The anatomy of a DQG certificate for 1-aminobutadiene (C₄H₇N), (8e, 8o)

The model geometry is C1, with these bond lengths in Å: C1–C2 1.33; C2–C3 1.44; C3–C4 1.34; C4–N 1.38; C1–H1 1.08; C1–H2 1.08; C2–H3 1.08; C3–H4 1.08; C4–H5 1.08; N–H6 1.01; N–H7 1.01. Angles: C4–C3–C2 123°, C1–C2–C3 124°, N–C4–C3 125°, H4–C3–C2 117°, H3–C2–C3 116°, H5–C4–C3 121°, H1–C1–C2 122°, H2–C1–C2 122°, H6–N–C4 115°, H7–N–C4 117°. Dihedrals: C4–C3–C2–C1 179°, N–C4–C3–C2 175°, H4–C3–C2–C1 −1°, H3–C2–C3–C4 0°, H5–C4–C3–C2 0°, H1–C1–C2–C3 0°, H2–C1–C2–C3 180°, H6–N–C4–C3 16°, H7–N–C4–C3 155°. H is the Coulomb Hamiltonian of 8 electrons in the 8 natural orbitals of a singlet CASSCF/def2-SVP solution, with 15 inner orbitals kept full. This finite model is defined by its integrals in double precision, and its lower bounds say nothing about the continuum.

Orbitals (main atomic weights):
1: σ(C3–C4); C4 2p 27%, C3 2p 26%, N 2p 14%
2: σ(N–H7); N 2p 36%, H7 1s 29%, C3 2p 11%
3: π(C2–C3, C3–C4); C3 2p 44%, C2 2p 24%, C4 2p 23%
4: π(C1–C2); C1 2p 44%, C2 2p 25%, C4 2p 18%
5: π*(C1–C2); C1 2p 38%, C2 2p 29%, C4 2p 23%
6: π*(C2–C3, C3–C4); C3 2p 38%, C4 2p 27%, C2 2p 22%
7: σ*(N–H7); H7 1s 46%, N 2p 18%, C3/C4 2s 11%
8: σ*(C3–C4); C3/C4 2p 39%, C4 2s 19%, C3 2s 18%

The determinant Φ with occupations |22220000⟩ lies at −209.7989 hartree. E is H's lowest singlet eigenvalue, in millihartree (mEh) from there, and −E will be called the correlation energy. Which spin and symmetry blocks of the D, Q and G conditions carry the lower bound, and which squares hold its slack?

Energy bounds are rounded outwards (lower ones down, upper ones up). The gaps and percentages that follow come from the printed numbers, except the channels' shares in Φ and Ψ, which are rounded to add up to 100%.

⟨H⟩ is linear in the one- and two-electron density matrices (the moments), so its minimum under conditions that every state obeys is a lower bound, here certified in interval arithmetic. The minimizing moments are called the optimum. With annihilators a, occupations n = a†a and their total N, ⟨B†B⟩ ≥ 0 for any linear combination B of monomials aa (D), a†a† (Q) or a†a (G). The moments are spin-invariant, and obey the sum rules ⟨X(N − 8)⟩ = ⟨XS_z⟩ = 0 for X = 1 or a†a. So the 8 electrons form 10 singlet and 18 triplet pairs, as do the 8 holes. The singlet operators are P(p,q) = (a_p↑a_q↓ + a_q↑a_p↓)/√2, P(p,p) = a_p↑a_p↓ and C(p,q) = (a†_p↑a_q↑ + a†_p↓a_q↓)/√2, and the triplets are represented by R(p,q) = a_p↑a_q↑ and M(p,q) = a†_p↑a_q↓. Each condition thus splits into a singlet and a triplet channel, which are matrices with a row for each operator.

Full CI (1,764 singlet functions) gives a state Ψ with the leading weights |22220000⟩ 0.910, |22202000⟩ 0.029, |22111100⟩ 0.021, |22020200⟩ 0.0060, |22022000⟩ 0.0038, |22200200⟩ 0.0031 and occupations 1.984, 1.982, 1.946, 1.903, 0.098, 0.053, 0.018, 0.016. Ψ proves E ≤ −97.22 and is numerically exact, so a lower bound's gap to that is its own slack. DQG gives E ≥ −101.90 in 2.1 s, a gap of 4.68 mEh, or 4.8% of the correlation energy.

The multipliers found write H − L = Σ w B†B, with L the bound and w ≥ 0 in mEh, up to the sum rules and the spin average. So in Φ the squares add up to −L = 101.9 mEh. These are the largest, with the leading terms of each normalized B (all such details are uncertified).
block | terms of B that annihilate Φ | its other terms | w | ⟨B†B⟩ in Φ | product
G singlet | 0.53 C(1,8) + 0.44 C(2,8) − 0.42 C(1,7) + … | 0.12 C(1,1) − 0.10 C(2,2) − 0.07 C(6,3) − 0.06 C(6,4) − 0.05 C(5,3) + … | 1228 | 0.019 | 23.3
G triplet | 0.59 M(4,5) − 0.50 M(3,5) − 0.48 M(4,6) + … | −0.16 M(5,4) − 0.07 M(6,3) + 0.07 M(5,3) + 0.06 M(6,4) | 461 | 0.039 | 18.0
G singlet | 0.38 C(1,2) − 0.36 C(7,7) − 0.36 C(7,8) + … | −0.32 C(2,2) + 0.17 C(3,3) + 0.12 C(4,4) + … | 1550 | 0.0068 | 10.5
G singlet | 0.77 C(2,7) − 0.47 C(1,8) − 0.30 C(1,7) + … | 0.07 C(7,2) − 0.05 C(4,4) − 0.04 C(8,1) + 0.03 C(2,2) − 0.03 C(7,1) + … | 1118 | 0.0088 | 9.84
That is 60% of the sum.

In Ψ they add up to the gap, and the bound would be exact if every B annihilated Ψ. These are the largest there.
block | terms of B that annihilate Φ | its other terms | w | ⟨B†B⟩ in Ψ | product
D triplet | 0.68 R(1,8) + 0.45 R(2,8) − 0.36 R(1,7) + … | none above 0.01 | 909 | 0.00046 | 0.418
G singlet | 0.39 C(5,6) − 0.34 C(5,5) + 0.33 C(3,4) + … | −0.35 C(4,4) + 0.26 C(1,1) + 0.19 C(2,2) − 0.09 C(3,3) + … | 855 | 0.00039 | 0.333
G singlet | 0.65 C(3,6) + 0.46 C(4,6) + 0.41 C(3,5) + … | −0.08 C(4,4) + 0.08 C(5,3) + 0.08 C(3,3) + 0.07 C(6,4) + 0.07 C(6,3) + … | 316 | 0.0010 | 0.316
G singlet | 0.55 C(3,8) − 0.46 C(1,6) + 0.39 C(4,8) + … | 0.02 C(8,3) + 0.01 C(8,4) − 0.01 C(7,3) + … | 427 | 0.00068 | 0.290
That is 29% of the sum.

Each channel's share of those two sums, over all its squares before rounding, and the bound without it:
channel | rows | in Φ | in Ψ | E ≥ without it | factor on the gap
D singlet | 36 | 10% | 7% | −103.39 | ×1.32
D triplet | 28 | < 1% | 11% | −102.52 | ×1.13
Q singlet | 36 | 8% | 9% | −103.69 | ×1.38
Q triplet | 28 | < 1% | 4% | −101.97 | ×1.01
G singlet | 64 | 53% | 49% | −321 | ×47.8
G triplet | 64 | 29% | 20% | −107.94 | ×2.29

Without the G singlet, the optimum violates G, for example on orbitals 1 [σ(C3–C4)], 2 [σ(N–H7)], 7 [σ*(N–H7)] and 8 [σ*(C3–C4)]. Take B₁ = a†₁↑a₈↑, B₂ = a†₁↑a₂↑ and B₃ = a†₇↑a₈↑.
rounded mean of | Ψ | optimum
B₁†B₁ = (1−n₁↑)n₈↑ = n₈↑ − n₁↑n₈↑ | 0.004 | 0.102
B₂†B₂ = (1−n₁↑)n₂↑ = n₂↑ − n₁↑n₂↑ | 0.008 | 0.044
B₃†B₃ = (1−n₇↑)n₈↑ = n₈↑ − n₇↑n₈↑ | 0.008 | 0.025
B₁†B₂ = (1 − n₁↑)a†₈↑a₂↑ | 0.000 | 0.081
B₁†B₃ = −n₈↑a†₇↑a₁↑ | 0.000 | −0.079
B₂†B₃ = a†₂↑a₁↑a†₇↑a₈↑ = a†₂↑a†₇↑a₈↑a₁↑ | 0.003 | 0.061
For B = B₁ − B₂ + B₃, the last column gives ⟨B†B⟩ = 0.102 + 0.044 + 0.025 − 2×0.081 − 2×0.079 − 2×0.061 = −0.271, against 0.014 in Ψ.

Without the G triplet, the optimum violates G, for example on orbitals 3 [π(C2–C3, C3–C4)], 4 [π(C1–C2)], 5 [π*(C1–C2)] and 6 [π*(C2–C3, C3–C4)]. Take B₁ = a†₆↑a₃↓, B₂ = a†₅↑a₄↓ and B₃ = a†₃↑a₆↓.
rounded mean of | Ψ | optimum
B₁†B₁ = n₃↓(1−n₆↑) = n₃↓ − n₃↓n₆↑ | 0.962 | 0.964
B₂†B₂ = n₄↓(1−n₅↑) = n₄↓ − n₄↓n₅↑ | 0.941 | 0.945
B₃†B₃ = (1−n₃↑)n₆↓ = n₆↓ − n₃↑n₆↓ | 0.015 | 0.026
B₁†B₂ = a†₃↓a₆↑a†₅↑a₄↓ = −a†₃↓a†₅↑a₆↑a₄↓ | 0.019 | 0.013
B₁†B₃ = a†₃↓a₆↑a†₃↑a₆↓ = −a†₃↑a†₃↓a₆↓a₆↑ | 0.080 | 0.145
B₂†B₃ = a†₄↓a₅↑a†₃↑a₆↓ = −a†₃↑a†₄↓a₆↓a₅↑ | 0.080 | 0.109
For B = B₁ + B₂ − 6B₃, the last column gives ⟨B†B⟩ = 0.964 + 0.945 + 36×0.026 + 2×0.013 − 12×0.145 − 12×0.109 = −0.177, against 0.561 in Ψ.

Without the Q singlet, the optimum violates Q, for example on orbitals 1 [σ(C3–C4)], 4 [π(C1–C2)] and 5 [π*(C1–C2)]. Take B₁ = a†₄↑a†₅↓ and B₂ = a†₁↑a†₁↓.
rounded mean of | Ψ | optimum
B₁†B₁ = (1−n₄↑)(1−n₅↓) = 1 − n₄↑ − n₅↓ + n₄↑n₅↓ | 0.0102 | 0.0065
B₂†B₂ = (1−n₁↑)(1−n₁↓) = 1 − n₁↑ − n₁↓ + n₁↑n₁↓ | 0.0024 | 0.0035
B₁†B₂ = a₅↓a₄↑a†₁↑a†₁↓ = a†₁↑a†₁↓a₅↓a₄↑ | 0.0000 | 0.0089
In the last column the cross term's size exceeds the Cauchy–Schwarz limit √(0.0065×0.0035) = 0.0048. For B = B₁ − B₂, ⟨B†B⟩ = 0.0065 + 0.0035 − 2×0.0089 = −0.0078, against 0.0126 in Ψ.

Without the D singlet, the optimum violates D, for example on orbitals 4 [π(C1–C2)], 5 [π*(C1–C2)] and 7 [σ*(N–H7)]. Take B₁ = a₄↓a₄↑, B₂ = a₅↓a₅↑ and B₃ = a₇↓a₇↑.
rounded mean of | Ψ | optimum
B₁†B₁ = n₄↑n₄↓ | 0.938 | 0.940
B₂†B₂ = n₅↑n₅↓ | 0.036 | 0.040
B₃†B₃ = n₇↑n₇↓ | 0.006 | 0.006
B₁†B₂ = a†₄↑a†₄↓a₅↓a₅↑ | −0.168 | −0.188
B₁†B₃ = a†₄↑a†₄↓a₇↓a₇↑ | −0.002 | −0.024
B₂†B₃ = a†₅↑a†₅↓a₇↓a₇↑ | 0.000 | −0.010
For B = B₁ + 4B₂ + 4B₃, the last column gives ⟨B†B⟩ = 0.940 + 16×0.040 + 16×0.006 − 8×0.188 − 8×0.024 − 32×0.010 = −0.340, against 0.250 in Ψ.

Without the D triplet, the optimum violates D, for example on orbitals 1 [σ(C3–C4)], 2 [σ(N–H7)], 7 [σ*(N–H7)] and 8 [σ*(C3–C4)]. Take B₁ = a₇↑a₂↑ and B₂ = a₈↑a₁↑.
rounded mean of | Ψ | optimum
B₁†B₁ = n₂↑n₇↑ | 0.00349 | 0.00267
B₂†B₂ = n₁↑n₈↑ | 0.00397 | 0.00257
B₁†B₂ = a†₂↑a†₇↑a₈↑a₁↑ | 0.00328 | 0.00290
In the last column the cross term's size exceeds the Cauchy–Schwarz limit √(0.00267×0.00257) = 0.00262. For B = B₁ − B₂, ⟨B†B⟩ = 0.00267 + 0.00257 − 2×0.00290 = −0.00056, against 0.00090 in Ψ.